The mixture A₄B₂ in a one-dimensional trap, with contact forces

Four bosons A of mass 1 and two bosons B of mass 2 move in ℝ, each with p²/2m + ½mx² (ħ = ω = 1). A pair at distance r has V = 0 for AA, V = −δ(r) for AB and V = 0.25δ(r) for BB. E is the ground-state energy.

Bounds, including those on the pairs' levels, are rounded outwards (lower ones down, upper ones up). The gap and percentages come from the printed numbers.

The total mass is 4 + 4 = 8. Post's identity makes H − 1/2 a sum of pair terms ½wp² + ½kr² + V, with k = mm′/8 and w = (m + m′)²/(8mm′). For gδ(r) the lowest level is η√(wk), where 2Γ(¾ − η/2)/Γ(¼ − η/2) = −γ and γ = g/(w³k)^¼.
pair | number | k | w | √(wk) | γ | η | level ≥
AA | 6 | 1/8 | 1/2 | 0.2500 | 0 | 0.5000 | 0.1250
AB | 8 | 1/4 | 9/16 | 0.3750 | −2.17732 | −2.3208 | −0.8703
BB | 1 | 1/2 | 1/2 | 0.5000 | 0.5000 | 0.7335 | 0.3667
So E ≥ 0.5 + 6 × 0.1250 − 8 × 0.8703 + 0.3667 = −5.3457.

The internal kinetic energy of A₄ and B₂ can be reshared, since any normalized mix of pᵢ − P/N, pⱼ − P′/N′ and two species' relative momentum is conjugate to r, with P and P′ their total momenta. A share s from N bosons of total mass M gives like pairs w = 4s/M, and n unlike pairs √w = Σ√(s(N − 1)²/Mn) + √((M + M′)²/8MM′n). A gives 0.034 (was 1/2) to AA and 0.966 (was 1/2) to AB; B gives 0.933 (was 1/2) to AB and 0.067 (was 1/2) to BB (20 ms to optimize).
pair | w, rounded down | √(wk) | γ | η | level ≥
AA | 0.034 × 1 ≥ 0.034000 | 0.06519 | 0 | 0.5000 | 0.0325
AB | [√(0.966 × 9/32) + √(0.933 × 1/32) + √(1/16)]² ≥ 0.88734 | 0.4710 | −1.5468 | −1.1083 | −0.5221
BB | 0.067 × 1 ≥ 0.067000 | 0.1830 | 2.2576 | 1.1166 | 0.2043
Now E ≥ 0.5 + 6 × 0.0325 − 8 × 0.5221 + 0.2043 = −3.2775.

From above take exp(−½Σar²), with a = 0.21 for AA, 0.89 for AB and 0.62 for BB. A pair has ⟨r²⟩ = (1/2)R and ⟨δ⟩ = 1/√(πR), where R is its resistance in a network of conductances a. Modes within A have stiffness 4 × 0.21 + 2 × 0.89 = 2.62 and within B have stiffness 4 × 0.89 + 2 × 0.62 = 4.8. Energies are rounded up.
pair | R | (1/4)a(1/m + 1/m′) | (1/4)kR | ⟨V⟩ | all such pairs
AA | 2/2.62 ≈ 0.7634 | 0.1050 | 0.0239 | 0 | 0.7734
AB | (3/4)/2.62 + (1/2)/4.8 + 1/7.120 ≈ 0.5309 | 0.3338 | 0.0332 | −0.7743 | −3.2584
BB | 2/4.8 ≈ 0.4167 | 0.1550 | 0.0521 | 0.2186 | 0.4257
With the centre of mass, E ≤ −1.5593.

So −3.2775 ≤ E ≤ −1.5593. The gap 1.7182 is 27% of the trial state's Σ|⟨V⟩| = 6.41, and resharing closed 55% of Post's. Gaussians of the unrounded widths overshoot the reshared levels by totals of 0.0152 for AA, 1.5909 for AB and 0.1066 for BB, leaving 0.0055 for the trial state's extra kinetic energy and rounding. Attraction wins, as E is below the free 3. Without the trap this state has internal energy −2.520 or less, so some of the atoms bind by themselves.

Changing only AB gives:
V for AB | A's share to AB | Post | reshared | upper
δ(r) | 0.63 | 4.936 | 4.968 | 6.215
−0.5δ(r) | 0.84 | 0.267 | 0.635 | 1.101
−2δ(r) | 0.997 | −26.789 | −16.769 | −10.075